Stability against breakup of charges (+3, +2, −2, −3) of masses (5, 3, 1, 1) in a plane

Four point charges move in a continuous plane, with H = Σ pᵢ²/2mᵢ + Σᵢ<ⱼ qᵢqⱼ/rᵢⱼ and ħ = 1. Particles 1 to 4 have charges +3, +2, −2, −3 and masses 5, 3, 1, 1. E is the bottom of the spectrum, at zero total momentum. Labels such as 13 name groups of particles. Is there a bound state, and by how much?

All bounds are rounded outwards (lower ones down, upper ones up), with T and the required −V rounded up. Percentages come from the printed numbers and, except the first trial function's, are rounded down.

By the HVZ theorem the continuum starts at the lowest breakup into two fragments. A trial energy proves binding only against lower bounds on those. A fragment with no attraction counts as 0, and a pair with attraction −g/r and ν = 1/mᵢ + 1/mⱼ has −2g²/ν. Triples are bounded below by a verified local energy (Barta) or by their pairs. Upper bounds come from Gaussians or from their own breakups. Rounded outwards:
13: g = 6, ν = 1.2, energy −60
14: g = 9, ν = 1.2, energy −135
23: g = 4, ν = 4/3, energy −24
24: g = 6, ν = 4/3, energy −54
123: [−60.104, −60.000], not shown to be below its pair 13
124: [−137.099, −136.095], at least 0.81% below its pair 14
134: [−135.826, −135.285], at least 0.21% below its pair 14
234: [−54.091, −54.000], not shown to be below its pair 24

The breakups are:
fragments | their charges | energy
14 + 23 | 0, 0 | −159
124 + 3 | +2, −2 | [−137.099, −136.095]
134 + 2 | −2, +2 | [−135.826, −135.285]
13 + 24 | +1, −1 | −114
123 + 4 | +3, −3 | [−60.104, −60.000]
234 + 1 | −3, +3 | [−54.091, −54.000]
12 + 34 | +5, −5 | 0
The lowest is 14 + 23.

A first trial function is exp(−Σ aᵢⱼrᵢⱼ²), with a₁₃ = 0.26, a₁₄ = 88, a₂₃ = 14, a₂₄ = 0.21 and the rest zero. Its kinetic energy is Σaν ≈ (0.26 × 1.2 + 88 × 1.2 + 14 × 4/3 + 0.21 × 4/3) ≈ 124.9. Each ⟨1/r⟩ is √(2π/Ω), where Ω is the pair's resistance in a network of conductances aᵢⱼ: Ω₁₂ = 2.152, Ω₁₃ = 2.144, Ω₁₄ = 0.01135, Ω₂₃ = 0.07084, Ω₂₄ = 2.153, Ω₃₄ = 2.145. The potential energy is 6 × 1.709 − 6 × 1.712 − 9 × 23.53 − 4 × 9.418 − 6 × 1.708 + 6 × 1.711 ≈ −249.4. The total, about −124.5, is 22% short of −159.000.

Sums of such Gaussians, with every aᵢⱼ locally optimized as a random search adds terms, under a growing cap on their widths, give in ball arithmetic the upper bounds U. Margins are relative, and rounded down.
Gaussians | U | margin below −159.000 | seconds
1 | −124.8 | −21.6% | 0.04
3 | −152.0 | −4.41% | 0.2
8 | −158.2 | −0.504% | 0.4
20 | −163.495 | 2.82% | 0.9
60 | −165.303 | 3.96% | 2.4
200 | −165.475 | 4.07% | 8.8

U first passes −159.000 with 20 Gaussians. The system is bound, by at least 6.47. A separate splitting of H into triples gives E ≥ −193.48, so the binding energy is at most 34.5.

In the last trial state (⟨1/r⟩ is rounded so as to raise the energy, and ⟨r⟩ is uncertified):
pairs | qᵢqⱼ | ⟨1/r⟩ | ⟨r⟩ | ⟨r⟩ of the pair alone
12 | +6 | 8.6014 | 0.174 | –
13 | −6 | 11.565 | 0.182 | 0.100
14 | −9 | 27.478 | 0.0754 | 0.0667
23 | −4 | 11.721 | 0.162 | 0.167
24 | −6 | 11.447 | 0.171 | 0.111
34 | +6 | 8.2857 | 0.201 | –
Its potential energy is thus V ≤ −330.93, and its kinetic energy is found to be T ≤ 117.02/m₁ + 32.321/m₂ + 27.105/m₃ + 104.20/m₄. For other masses the same state, best dilated, gives E ≤ −V²/(4T). That proves binding if it's below each breakup whose fragments don't have opposite charges, since a 1/r tail binds any that do. For example:
change | T | E ≤ | those breakups ≥ | verdict
m₁ × 0.8 | 171.34 | −159.79 | −153.60 (14 + 23) | bound
m₁ × 1.25 | 160.81 | −170.25 | −163.66 (14 + 23) | bound
m₂ × 0.8 | 168.18 | −162.79 | −157.59 (14 + 23) | bound
m₂ × 1.25 | 163.33 | −167.62 | −160.27 (14 + 23) | bound
m₃ × 0.8 | 172.26 | −158.93 | −155.22 (14 + 23) | bound
m₃ × 1.25 | 160.07 | −171.04 | −163.24 (14 + 23) | bound
m₄ × 0.8 | 191.54 | −142.93 | −135.73 (14 + 23) | bound
m₄ × 1.25 | 144.65 | −189.27 | −186.00 (14 + 23) | bound
At the original masses it's enough that −V ≥ 324.43 > √(4 × 165.49 × 159.000). The repulsions add up to at most 101.4 and can only raise thresholds, so they could all be 6.4% stronger.